Two electrons in He₃⁴⁺, with neighbouring nuclei 0.6 bohr apart

Nuclei of charges 2, 2 and 2 are fixed with the last two 0.6 bohr from the first, at 120°. In atomic units and in the continuum, an electron has h = −∇²/2 − Σ Zₖ/rₖ. Bound the lowest level E of H = h₁ + h₂ + 1/r₁₂.

Final and intermediate bounds are rounded outwards (lower ones down, upper ones up). Gaps come from the printed bounds.

1. The united atom. Sharing the kinetic energy and the repulsion as 1/3, 1/3, 1/3 makes H an average of ions of charge 6. Their bare ground state has ⟨r₁₂⟩ = 35/96, so Bazley's projection gives E ≥ −36 + min(96/35, 27/2) = −1164/35 ≥ −33.26.

2. The two lowest levels e₁ and e₂ of h. With K = (κ² − ∇²)/2, each 1/rₖ is K/κ on e^(−κrₖ) and at most K/(2κ) on its K-orthogonal complement (Coulomb Sturmians). In K's inner product their normalized overlap is S = (1 + κd)e^(−κd) at distance d. So h's nth level is at least −κ²/2 if Σ Zₖ + λₙ ≤ 2κ, where λₙ is the nth largest eigenvalue of SₖₗZₗ.
At κ = 4.40, S is at most 0.2598 (d = 0.6) and 0.0576 (d = 0.6√3), and λ₁ is at most the largest row sum with the weights 1, 0.76, 0.76:
nucleus 1: 2 + 3.04·0.2598 ≤ 2.790
nuclei 2 and 3: 2 + (2·0.2598 + 1.52·0.0576)/0.76 ≤ 2.799
As 6 + 2.799 ≤ 2·4.40, e₁ ≥ −4.40²/2 = −9.68.
At κ = 3.92, S, rounded up by less than 0.001, is 0.320 and 0.087, and by interlacing λ₂ is at most the largest absolute row sum after subtracting 0.319 from every S:
nucleus 1: 2·0.681 + 4·0.001 = 1.366
nuclei 2 and 3: 2·0.681 + 2·0.001 + 2·0.233 = 1.83
As 6 + 1.83 ≤ 2·3.92, e₂ ≥ −7.69. Without repulsion, E ≥ −2·9.68 = −19.36.

3. Projecting on the unknown orbital. With Δ = e₂ − e₁, the dipole sum rule limits each coordinate's variance in h's ground state to 1/(2Δ), so ⟨r₁₂⟩ ≤ √(3/Δ) for two electrons in it. Bazley's bound 2e₁ + min(√(Δ/3), Δ) rises with both levels, so their lower bounds may stand in.
E ≥ −2·9.68 + min(√(1.99/3), 1.99) ≥ −18.55.

4. A trial state. Put both electrons in (1 + s)e^(−s) at the centre of charge, with s = 3.7r. Its kinetic energy is (3/14)·3.7², its self-repulsion is (5373/12544)·3.7, and its potential is 3.7·v(s), with v = 1/s − (1/s + 19/14 + 5s/7 + s²/7)e^(−2s).
Charge 2 at distance 0.2: s = 0.74 and v ≥ 0.59666.
Charge 4 at distance 0.6√(7/9): s ≤ 1.9579 and v ≥ 0.43475.
So E ≤ (3/7)·3.7² − 7.4·(2·0.59666 + 4·0.43475) + (5373/12544)·3.7 ≤ −14.24.

Result: −18.55 ≤ E ≤ −14.24. Relative to the trial state's total binding, 14.24, the gaps are 134% (united atom), 36.0% (no repulsion) and 30.3% (sum rule). A Gaussian basis gives e₁ ≈ −8.36 and e₂ ≈ −5.20 (uncertified), with which step 3 would give −15.69.

Second case. Nuclei of charges 2, 2 and 2 are fixed with the last two 0.8 bohr from the first, at 120°.

1. The united atom. As in the last case.

2. The two lowest levels e₁ and e₂ of h.
At κ = 4.23, S is at most 0.1487 (d = 0.8) and 0.0196 (d = 0.8√3), and λ₁ is at most the largest row sum with the weights 1, 0.74, 0.74:
nucleus 1: 2 + 2.96·0.1487 ≤ 2.441
nuclei 2 and 3: 2 + (2·0.1487 + 1.48·0.0196)/0.74 ≤ 2.442
As 6 + 2.442 ≤ 2·4.23, e₁ ≥ −4.23²/2 ≥ −8.95.
At κ = 3.98, S, rounded up by less than 0.001, is 0.174 and 0.027, and by interlacing λ₂ is at most the largest absolute row sum after subtracting 0.173 from every S:
nucleus 1: 2·0.827 + 4·0.001 = 1.658
nuclei 2 and 3: 2·0.827 + 2·0.001 + 2·0.147 = 1.95
As 6 + 1.95 ≤ 2·3.98, e₂ ≥ −7.93. Without repulsion, E ≥ −2·8.95 = −17.9.

3. Projecting on the unknown orbital.
E ≥ −2·8.95 + min(√(1.02/3), 1.02) ≥ −17.32.

4. A trial state. Put both electrons in (1 + s)e^(−s) at the centre of charge, with s = 3.1r. Its kinetic energy is (3/14)·3.1², its self-repulsion is (5373/12544)·3.1, and its potential is 3.1·v(s), with v = 1/s − (1/s + 19/14 + 5s/7 + s²/7)e^(−2s).
Charge 2 at distance 0.8·1/3: s ≤ 0.82667 and v ≥ 0.58664.
Charge 4 at distance 0.8√(7/9): s ≤ 2.1872 and v ≥ 0.40606.
So E ≤ (3/7)·3.1² − 6.2·(2·0.58664 + 4·0.40606) + (5373/12544)·3.1 ≤ −11.89.

Result: −17.32 ≤ E ≤ −11.89. Relative to the trial state's total binding, 11.89, the gaps are 180% (united atom), 50.5% (no repulsion) and 45.7% (sum rule). A Gaussian basis gives e₁ ≈ −7.11 and e₂ ≈ −4.97 (uncertified), with which step 3 would give −13.38.

Third case. Nuclei of charges 2, 2 and 2 are fixed with the last two 1.1 bohr from the first, at 120°.

1. The united atom. As in the last case.

2. The two lowest levels e₁ and e₂ of h.
At κ = 4.09, S is at most 0.0612 (d = 1.1) and 0.0037 (d = 1.1√3), and λ₁ is at most the largest row sum with the weights 1, 0.72, 0.72:
nucleus 1: 2 + 2.88·0.0612 ≤ 2.177
nuclei 2 and 3: 2 + (2·0.0612 + 1.44·0.0037)/0.72 ≤ 2.178
As 6 + 2.178 ≤ 2·4.09, e₁ ≥ −4.09²/2 ≥ −8.37.
At κ = 4.00, S, rounded up by less than 0.001, is 0.067 and 0.005, and by interlacing λ₂ is at most the largest absolute row sum after subtracting 0.066 from every S:
nucleus 1: 2·0.934 + 4·0.001 = 1.872
nuclei 2 and 3: 2·0.934 + 2·0.001 + 2·0.062 = 1.994
As 6 + 1.994 ≤ 2·4.00, e₂ ≥ −8. Without repulsion, E ≥ −2·8.37 = −16.74.

3. Projecting on the unknown orbital.
E ≥ −2·8.37 + min(√(0.37/3), 0.37) ≥ −16.39.

4. A trial state. Put both electrons in e^(−s) at nucleus 1, with s = 2r. Its kinetic energy is (1/2)·2², its self-repulsion is (5/8)·2, and its potential is 2·v(s), with v = 1/s − (1/s + 1)e^(−2s).
Charge 2 at the centre: v = 1.
Charge 4 at distance 1.1: s = 2.2 and v ≥ 0.43668.
So E ≤ 2² − 4·(2 + 4·0.43668) + (5/8)·2 ≤ −9.73.

Result: −16.39 ≤ E ≤ −9.73. Relative to the trial state's total binding, 9.73, the gaps are 242% (united atom), 72.0% (no repulsion) and 68.4% (sum rule). A Gaussian basis gives e₁ ≈ −5.88 and e₂ ≈ −4.55 (uncertified), with which step 3 would give −11.09.